Two coupled potential curves

(a) A particle on the line with two internal states has H = −d²/dx² + [[V₁, C], [C, V₂]] (ħ²/2m = 1), with V₁ = 4x² + 2x, V₂ = x² − 6x and C = x. Enclose its lowest energy E₀.
(b) As in (a), with V₂ = x² − 6x + 2.
(c) As in (a), with V₂ = x² − 6x + 4.

Bounds are rounded outwards (lower ones down, upper ones up). Gaps and percentages come from the rounded numbers as printed.

(a) Each channel obeys −d²/dx² ≥ W′ − W² with a W of its own. So with Uᵢ = Vᵢ + Wᵢ′ − Wᵢ², H ≥ E if U₁ > E and (U₁ − E)(U₂ − E) ≥ C² everywhere.

Take W₁ = W₂ = 4x/5 − 12/5, and E = −42/5. Then
  U₁ − E = 84x²/25 + 146x/25 + 86/25 = (84/25)(x + 73/84)² + 379/420
  U₂ − E = 9x²/25 − 54x/25 + 86/25
  (U₁ − E)(U₂ − E) − C² = 756x⁴/625 − 3222x³/625 − 511x²/625 + 7912x/625 + 7396/625 = (756/625)(x² − 179x/84 − 8/3)² + (493/3500)(x − 112/29)² + 164/145
so E₀ ≥ −42/5 = −8.4.

Upper bound. Put exp(−a(x − bᵢ)²/2) in channel i, with overlap exp(−a(b₁ − b₂)²/4). For a = 1, b₁ = 3 and b₂ = 3, the channels' energies are 1/2 + 2 + 42 = 89/2 and 1/2 + 1/2 − 9 = −8, and their coupling is 3. So E₀ ≤ 73/4 − √((105/4)² + 9) = 73/4 − 3√1241/4 < −8.1708.

So −8.4000 ≤ E₀ ≤ −8.1708, a gap of 23% of the height above the lower adiabatic curve's minimum (1.00). Numerically (uncertified) E₀ ≈ −8.17340. On the same scale the lower bound misses it by 23%, and the upper by 0.26%.

(b) Take W₁ = W₂ = 2x/3 − 2, and E = −33/5. Then
  U₁ − E = 32x²/9 + 14x/3 + 49/15 = (5/3)(x + 7/5)² + 17x²/9
  U₂ − E = 5x²/9 − 10x/3 + 79/15
  (U₁ − E)(U₂ − E) − C² = 160x⁴/81 − 250x³/27 + 538x²/135 + 616x/45 + 3871/225 = (x − 3)²[(160/81)(x + 21/32)² + 70559/82080] + (1/19)(x + 88/15)²
so E₀ ≥ −33/5 = −6.6.

For a = 1, b₁ = 3 and b₂ = 3, the channels' energies are 1/2 + 2 + 42 = 89/2 and 1/2 + 1/2 − 7 = −6, and their coupling is 3. So E₀ ≤ 77/4 − √((101/4)² + 9) = 77/4 − √10345/4 < −6.1775.

So −6.6000 ≤ E₀ ≤ −6.1775, a gap of 42% of the height above the lower adiabatic curve's minimum (1.00). Numerically (uncertified) E₀ ≈ −6.18086. On the same scale the lower bound misses it by 42%, and the upper by 0.34%.

(c) Take W₁ = W₂ = 2x/3 − 11/6, and E = −14/3. Then
  U₁ − E = 32x²/9 + 40x/9 + 71/36 = (32/9)(x + 5/8)² + 7/12
  U₂ − E = 5x²/9 − 32x/9 + 215/36
  (U₁ − E)(U₂ − E) − C² = 160x⁴/81 − 824x³/81 + 199x²/36 + 1582x/81 + 15265/1296 = (160/81)(x² − 103x/40 − 2)² + (179/540)(x − 220/179)² + 87035/25776
so E₀ ≥ −14/3 > −4.6667.

For a = 1, b₁ = 3 and b₂ = 3, the channels' energies are 1/2 + 2 + 42 = 89/2 and 1/2 + 1/2 − 5 = −4, and their coupling is 3. So E₀ ≤ 81/4 − √((97/4)² + 9) = 81/4 − √9553/4 < −4.1848.

So −4.6667 ≤ E₀ ≤ −4.1848, a gap of 48% of the height above the lower adiabatic curve's minimum (1.00). Numerically (uncertified) E₀ ≈ −4.18912. On the same scale the lower bound misses it by 48%, and the upper by 0.43%.